Sturmian bounds for H₁₃¹²⁺ as a 13-gon

Nuclei 1–13, each of charge 1, are fixed in order around a regular 13-gon of side 0.6 about the origin of the xy plane, with 1 on the x axis. An electron in ℝ³, at distances r₁, …, r₁₃ from them, has H = −½Δ − 1/r₁ − … − 1/r₁₃ in atomic units. We enclose its ground energy E.

Bounds are rounded outwards (lower ones down, upper ones up). Gaps come from the printed bounds.

The point group D₁₃h makes all 13 sites equivalent. The table gives the distances Rᵢⱼ, the potential of the other charges Zⱼ, and ⟨H⟩ (rounded up) in each nucleus's own 1s orbital. Distances, overlaps and matrices are shown rounded, but used unrounded.
site | to 1–13 | Σ Zⱼ/Rᵢⱼ | 1s energy
1 | 0.6 (×2), 1.17 (×2), 1.66 (×2), 2.06 (×2), 2.34 (×2), 2.49 (×2) | 8.88 | −7.20
Site 1 gives E ≤ −7.20, and merging all 13 units of charge gives E ≥ −84.5.

In the inner product of −½Δ + k²/2, k/rᵢ = Σₙ Pᵢₙ/n, where Pᵢₙ projects on the n² Sturmians of shell n about site i (hydrogen orbitals, all with exponent k). So H ≥ −k²/2 exactly when K = Σ ZᵢPᵢₙ/n is at most k (Birman–Schwinger). Past shell N, replacing 1/n by 1/(N+1) raises K and gives a lower bound on E, while replacing it by 0 gives an upper bound. As Σₙ Pᵢₙ = 1, either leaves a finite matrix.

For N = 1, K ≤ 6.5 + ½Σ ZᵢPᵢ₁, and that sum's nonzero eigenvalues are those of Mᵢⱼ = S(Rᵢⱼ)Zⱼ, with the overlap S(R) = (1+kR)e^(−kR). For a positive v, the top one lies between the least and greatest (Mv)ᵢ/vᵢ (Collatz–Wielandt). At k = 7.2, S(0.6) = 0.071, S(1.17) = 0.0021 and the rest are under 0.0005. Each row sums to 1 + 2×0.071 + 2×0.0021 + …, which unrounded is at most 1.146. So K ≤ 6.5 + 1.146/2 ≤ 7.2, and E ≥ −25.92.
For the upper bound, K ≥ Σ ZᵢPᵢ₁. At k = 2.6, S(0.6) = 0.538, S(1.17) = 0.195, S(1.66) = 0.071, S(2.06) = 0.030, S(2.34) = 0.016 and S(2.49) = 0.012. Each row sums to 1 + 2×0.538 + 2×0.195 + 2×0.071 + 2×0.030 + 2×0.016 + 2×0.012, which unrounded is at least 2.721. So K reaches 2.721 ≥ 2.6, and E ≤ −3.38.

For N = 2, K ≤ 13/3 + Σ Zᵢ(2Pᵢ₁/3 + Pᵢ₂/6). The ground state is positive, hence symmetric, which leaves 3 functions: the 1s, the 2s and the 2p that points away from the centroid, each summed over equivalent sites and divided by the root of their number. With w = kR, overlaps along a bond are e^(−w) times −2w²/3 (1s, 2s), 1+w−2w²/3+w³/3 (2s, 2s), 2w(1+w)/3 (1s, facing 2p), w(1+w−w²)/3 (2s, facing 2p), 1+w−w³/3 (parallel 2pσ) and 1+w+w²/3 (2pπ). At k = 5.4, let G be the Gram matrix, and d be 5.4 − 13/3 divided by 2Zᵢ/3 or Zᵢ/6. Then G ≤ diag(d) proves K ≤ k.
G | 1s | 2s | 2p | d
1s | 1.362 | −0.663 | −0.238 | 1.6
2s | −0.663 | 1.976 | 0.294 | 6.4
2p | −0.238 | 0.294 | 1.770 | 6.4
diag(d) − G has the positive pivots 0.238, 2.58 and 4.04, so E ≥ −14.58.

More shells, with k tuned, give these bounds in interval arithmetic. Only functions invariant under D₁₃h are needed, as the ground state is positive.
N | functions | tail 13/(N+1) | lower | upper | gap/(−E) | time
1 | 1 | 13/2 | −25.1 | −3.5 | 226% | 30 ms
2 | 3 | 13/3 | −14.3 | −5.2 | 95% | 20 ms
3 | 7 | 13/4 | −11.2 | −6.8 | 46% | 20 ms
4 | 13 | 13/5 | −10.1 | −8.1 | 21% | 30 ms
6 | 34 | 13/7 | −9.61 | −9.30 | 3.2% | 30 ms
8 | 70 | 13/9 | −9.569 | −9.497 | 0.75% | 40 ms
12 | 203 | 1 | −9.556 | −9.542 | 0.15% | 0.1 s
16 | 444 | 13/17 | −9.5529 | −9.5482 | 0.049% | 0.6 s
20 | 825 | 13/21 | −9.5521 | −9.5497 | 0.025% | 2.4 s
From N = 12 to 20 the gap falls like N^−3.5. The upper bound passes site 1's −7.20 by N = 4. An uncertified Ritz calculation in 595 Gaussians gives −9.5509.

A cut only misprices the weight beyond it. Here, uncertified, are the N = 20 trial state's weights ⟨Pᵢₙ⟩ in percent, the Gaussians' ⟨1/rᵢ⟩ = −∂E/∂Zᵢ, and the same derivative of the N = 2 lower bound.
site | n=1 | 2 | 3 | 4 | 5 | 6 | n>6 | ⟨1/rᵢ⟩ | at N=2
1 | 7.9 | 15.8 | 19.4 | 19.7 | 17.3 | 11.3 | 8.6 | 0.848 | 1.87
So ⟨−½Δ⟩ ≈ −9.551 + 13×0.848 ≈ 1.5.

Multiplying every length by t, at N = 20, with the nuclear repulsion U ≥ 57.71/t:
t | E | gap/(−E) | E + U at least
0.25 | [−28.1526, −28.1512] | 0.0050% | 202
0.5 | [−16.8582, −16.8567] | 0.0089% | 98.5
0.75 | [−12.1511, −12.1491] | 0.016% | 64.7
1 | [−9.5521, −9.5497] | 0.025% | 48.1
1.25 | [−7.8997, −7.8966] | 0.039% | 38.2
1.5 | [−6.7548, −6.7510] | 0.056% | 31.7
2 | [−5.2704, −5.2645] | 0.11% | 23.5
E rises with t (Lieb–Simon), so each row's lower bound holds out to the next, starting from −84.5 at t = 0. That keeps E + U above hydrogen's −0.5 for all t ≤ 2.